Bounds without integrals for a well between two plateaus

(a) A particle on the line has H = −d²/dx² + V with V = 36 tanh⁴x − (1/2) tanh²x + 2 tanh x (ħ²/2m = 1). E₀ is its lowest energy. Enclose E₀ between the extremes of local energies.
(b) As in (a), with V = 36 tanh⁴x − tanh²x + 2 tanh x.
(c) As in (a), with V = 36 tanh⁴x − 2 tanh²x + 2 tanh x.

Bounds are rounded outwards (lower ones down, upper ones up). Gaps and percentages come from the rounded numbers as printed.

(a) Put t = tanh x ∈ (−1, 1), so that t′ = 1 − t² and V = 36t⁴ − t²/2 + 2t, which tends to 67/2 on the left and 75/2 on the right.

The positive function φ = exp(−∫W dx) has the local energy U = Hφ/φ = V + W′ − W². Barta's inequality gives E₀ ≥ inf U. If φ has finite energy, its energy is an average of U, so E₀ ≤ sup U too.

With W = bt³ + at, U = −b²t⁶ + (−2ab − 3b + 36)t⁴ + (−a² − a + 3b − 1/2)t² + 2t + a, and inf U is largest near a = 2.42 and b = 3.19. For W = 3t³ + 5t/2,
  W′ = −9t⁴ + 13t²/2 + 5/2 and W² = 9t⁶ + 15t⁴ + 25t²/4
  U = −9t⁶ + 12t⁴ − t²/4 + 2t + 5/2
  U − 15/8 = −9t⁶ + 12t⁴ − t²/4 + 2t + 5/8 = (t + 1/3)²[(t − 1/3)²[9(t + 1)(1 − t) + 1] + 1/12] + 2(t + 35/72)² + 17/864 ≥ 0
so E₀ ≥ 15/8 > 1.87.

The same form can make sup U small instead. For W = 8t³/3 + 10t/3,
  W′ = −8t⁴ + 14t²/3 + 10/3 and W² = 64t⁶/9 + 160t⁴/9 + 100t²/9
  U = −64t⁶/9 + 92t⁴/9 − 125t²/18 + 2t + 10/3
  7622/2187 − U = (t − 1/6)²[(64/9)(t² + t/6 − 3/4)² + (68/81)(t − 91/102)² + 1127/4131] + (191/162)(t − 1/9)² ≥ 0
so E₀ ≤ 7622/2187 < 3.49. Here W runs from −6 to 6, so φ decays at both ends.

So 1.87 ≤ E₀ ≤ 3.49, a gap of 52% of the zero-point energy (3.09). Numerically (uncertified) E₀ ≈ 2.696. On the same scale the lower bound misses it by 27%, and the upper by 26%.

(b) Put t = tanh x ∈ (−1, 1), so that t′ = 1 − t² and V = 36t⁴ − t² + 2t, which tends to 33 on the left and 37 on the right.

With W = bt³ + at, U = −b²t⁶ + (−2ab − 3b + 36)t⁴ + (−a² − a + 3b − 1)t² + 2t + a, and inf U is largest near a = 2.36 and b = 3.22. For W = 3t³ + 5t/2,
  W′ = −9t⁴ + 13t²/2 + 5/2 and W² = 9t⁶ + 15t⁴ + 25t²/4
  U = −9t⁶ + 12t⁴ − 3t²/4 + 2t + 5/2
  U − 9/5 = −9t⁶ + 12t⁴ − 3t²/4 + 2t + 7/10 = (t + 2/5)²[(t − 2/5)²[9(t + 1)(1 − t) + 3/25] + 5997/2500] + (253t/3125 + 517/6250) ≥ 0
so E₀ ≥ 9/5 = 1.8.

The same form can make sup U small instead. For W = 10t³/3 + 3t,
  W′ = −10t⁴ + 7t² + 3 and W² = 100t⁶/9 + 20t⁴ + 9t²
  U = −100t⁶/9 + 6t⁴ − 3t² + 2t + 3
  7/2 − U = 100t⁶/9 − 6t⁴ + 3t² − 2t + 1/2 = 2(t − 1/2)² + (100/9)t²(t² − 3/10)² + 2t⁴/3 ≥ 0
so E₀ ≤ 7/2 = 3.5. Here W runs from −19/3 to 19/3, so φ decays at both ends.

So 1.80 ≤ E₀ ≤ 3.50, a gap of 56% of the zero-point energy (3.06). Numerically (uncertified) E₀ ≈ 2.634. On the same scale the lower bound misses it by 27%, and the upper by 28%.

(c) Put t = tanh x ∈ (−1, 1), so that t′ = 1 − t² and V = 36t⁴ − 2t² + 2t, which tends to 32 on the left and 36 on the right.

With W = bt³ + at, U = −b²t⁶ + (−2ab − 3b + 36)t⁴ + (−a² − a + 3b − 2)t² + 2t + a, and inf U is largest near a = 2.24 and b = 3.26. For W = 7t³/2 + 2t,
  W′ = −21t⁴/2 + 17t²/2 + 2 and W² = 49t⁶/4 + 14t⁴ + 4t²
  U = −49t⁶/4 + 23t⁴/2 + 5t²/2 + 2t + 2
  U − 67/40 = −49t⁶/4 + 23t⁴/2 + 5t²/2 + 2t + 13/40 = (t + 1/4)²[(t + 1)[(1 − t)[(49/4)(t − 1/4)² + 73/32] + 73/64] + 265/2304] + (1055/9216)(t + 7/10)² ≥ 0
so E₀ ≥ 67/40 > 1.67.

The same form can make sup U small instead. For W = 3t³ + 3t,
  W′ = −9t⁴ + 6t² + 3 and W² = 9t⁶ + 18t⁴ + 9t²
  U = −9t⁶ + 9t⁴ − 5t² + 2t + 3
  97/30 − U = 9t⁶ − 9t⁴ + 5t² − 2t + 7/30 = (t − 1/4)²[9(t² + t/4 − 1/2)² + (9/8)(t − 3/4)² + 309/512] + (1/512)(t − 11/4)² + 41/61440 ≥ 0
so E₀ ≤ 97/30 < 3.24. Here W runs from −6 to 6, so φ decays at both ends.

With W = kt³ + bt + a, U = −k²t⁶ + (−2bk − 3k + 36)t⁴ − 2akt³ + (−b² − b + 3k − 2)t² + (2 − 2ab)t + b − a², and inf U is largest near a = 0.331, b = 2.62 and k = 2.85. For W = 29t³/10 + 13t/5 + 3/10,
  W′ = −87t⁴/10 + 61t²/10 + 13/5 and W² = 841t⁶/100 + 377t⁴/25 + 87t³/50 + 169t²/25 + 39t/25 + 9/100
  U = −841t⁶/100 + 611t⁴/50 − 87t³/50 − 133t²/50 + 11t/25 + 251/100
  U − 9/4 = (t + 1/3)²[(1 − t)[(t − 5/12)²(841t/100 + 5887/600) + (1483t/14400 + 9331/28800)] + 217/8100] + (62t/2025 + 463/14580) ≥ 0
so E₀ ≥ 9/4 = 2.25.

The same form can make sup U small instead. For W = 43t³/12 + 8t/3 + 7/24,
  W′ = −43t⁴/4 + 97t²/12 + 8/3 and W² = 1849t⁶/144 + 172t⁴/9 + 301t³/144 + 64t²/9 + 14t/9 + 49/576
  U = −1849t⁶/144 + 221t⁴/36 − 301t³/144 − 37t²/36 + 4t/9 + 1487/576
  79/30 − U = (t − 1/5)²[(t + 3/5)²[(1849/144)(t − 2/5)² + 631/600] + (293t/18000 + 277/5625)] + (1/16)(t + 1/6)² + (743/225000 − 7t/56250) ≥ 0
so E₀ ≤ 79/30 < 2.64. Here W runs from −143/24 to 157/24, so φ decays at both ends.

So 2.25 ≤ E₀ ≤ 2.64, a gap of 13% of the zero-point energy (3.00). Numerically (uncertified) E₀ ≈ 2.508. On the same scale the lower bounds 1.67 and 2.25 miss it by 28% and 8.6%, and the upper bounds 3.24 and 2.64 by 24% and 4.4%.